Bounds on the charge gap of a C₁₂H₁₂ non-Kekulé diradical with one pentagon in the Hubbard model

The molecule is C₁₂H₁₂, with the SMILES [CH2]C([CH2])=C1C=CC(C=C)=C1C=C. Its 12 carbons, numbered in that order, have one π orbital each, and the 12 bonds are 1–2–3, 4–5–6–7–8–9, 10–11–12, 2–4, 4–10 and 7–10. The Hamiltonian is H = −t Σ hᵢⱼ + U Σ nᵢ↑nᵢ↓, where hᵢⱼ = Σσ (c†ᵢσ cⱼσ + h.c.) hops along a bond. Here t = 1 and U = 3, so energies are in units of t.

E(N) is the lowest energy of this finite lattice model with N π electrons and any spin. We bound Δ = E(13) + E(11) − 2E(12), the model's ionization energy less its electron affinity.

Bounds are rounded outwards (lower ones down, upper ones up). Differences and percentages come from the printed numbers.

The Hückel levels are −2.3790, −1.7011, −1.3246, −1.1087, −0.4127, −0.3682, 0, 0.6969, 1.0941, 1.3583, 1.9345 and 2.2105, so 12 free electrons close a shell below a gap of 0.3682. Atom by atom, the frontier orbitals are (0.09, 0.03, 0.09, −0.17, −0.43, 0.01, 0.44, −0.19, −0.50, 0.34, −0.14, −0.39) at −0.3682 and (0.71, 0, −0.71, 0, 0, 0, 0, 0, 0, 0, 0, 0) at 0.

energy | N = 11 | N = 12 | N = 13 | second difference
free electrons | −14.2204 | −14.5886 | −14.5886 | 0.3682
least interaction energy | 0 | 0 | 3 | 3
best determinant found (upper bounds) | −7.615 | −6.667 | −4.904 | 0.815
Lanczos vector (upper bounds) | −8.754 | −7.779 | −6.265 | 0.539

The Lanczos vectors have spins 3/2, 1 and 1/2. To prove Δ > 0, lower bounds on E(11) and E(13) must add up to more than 2×(−7.779) = −15.558. For each N we minimize ⟨H⟩ over moments for which ⟨A†B⟩ is a positive semidefinite matrix and ⟨A†(Σnᵢ − N)⟩ = 0, averaging over the symmetry (1↔3), and verify the dual solution in interval arithmetic. For N = 11 and 13 every multiplet has a member with total Sᶻ = ½, so that is fixed too. Rung 0 draws A and B from 1, cᵢσ, nᵢ, nᵢ↑nᵢ↓, cᵢ↑cᵢ↓ and the spins Sᵢ, and each later rung adds a family, all together with adjoints, spin-rotated images and i ↔ j.

rung | added | most moments | seconds | E(11) ≥ | E(12) ≥ | E(13) ≥ | Δ ≥ | Δ ≤
0 | – | 758 | 1.9 | −14.178 | −14.190 | −11.589 | −10.209 | 13.361
1 | nᵢ↓cᵢ↑ on the 12 atoms | 1092 | 2.8 | −9.941 | −8.954 | −7.046 | −1.429 | 2.889
2 | Sᶻᵢcⱼ↑ + S⁻ᵢcⱼ↓ on the 12 bonds | 2353 | 22 | −9.333 | −8.344 | −6.591 | −0.366 | 1.669
3 | nᵢcⱼ↑ on the 12 bonds | 4284 | 81 | −9.279 | −8.317 | −6.537 | −0.258 | 1.615

No rung decides the sign of Δ, which the trial states put at 0.539. The last brackets on the three energies are 0.525, 0.538 and 0.272 wide, which makes that on Δ 1.873 wide, or 347% of the trial states' |Δ|.

Rung 2 gives these bounds when it is told less about the sector.

rung 2 with | E(11) ≥ | E(12) ≥ | E(13) ≥ | Δ ≥ | Δ ≤
no condition on Sᶻ | −9.350 | −8.344 | −6.644 | −0.436 | 1.669
only ⟨Σnᵢ⟩ = N | −9.350 | −8.344 | −6.644 | −0.436 | 1.669

These are some of the last rung's uncertified moments, with the symmetry-averaged trial states' in brackets.

moment | N = 11 | N = 12 | N = 13
⟨n₁⟩ | 0.927 (0.965) | 0.992 (0.991) | 1.044 (1.025)
⟨n₂⟩ | 0.903 (0.948) | 0.987 (0.984) | 1.054 (1.025)
⟨n₄⟩ | 0.902 (0.875) | 1.016 (0.977) | 1.135 (1.155)
⟨n₅⟩ | 0.914 (0.904) | 1.006 (1.025) | 1.126 (1.146)
⟨n₆⟩ | 0.917 (0.902) | 1.012 (1.007) | 1.125 (1.146)
⟨n₇⟩ | 0.895 (0.882) | 1.007 (0.991) | 1.133 (1.153)
⟨n₈⟩ | 0.928 (0.933) | 0.996 (0.985) | 1.046 (1.034)
Σ⟨nᵢ↑nᵢ↓⟩ | 1.015 (1.159) | 1.347 (1.478) | 2.098 (2.216)

For other values of U rung 2 gives:

U | E(11) | E(12) | E(13) | Δ ≥ | trial Δ | Δ ≤
1 | [−12.024, −11.868] | [−11.857, −11.682] | [−11.464, −11.404] | −0.124 | 0.092 | 0.442
2 | [−10.484, −10.073] | [−9.883, −9.467] | [−8.831, −8.646] | −0.381 | 0.215 | 1.047
4 | [−8.449, −7.734] | [−7.140, −6.489] | [−4.646, −4.192] | −0.117 | 1.052 | 2.354
8 | [−6.403, −5.476] | [−4.322, −3.713] | [1.517, 2.223] | 2.540 | 4.173 | 5.391
16 | [−4.910, −3.988] | [−2.298, −1.934] | [11.067, 11.846] | 10.025 | 11.726 | 12.454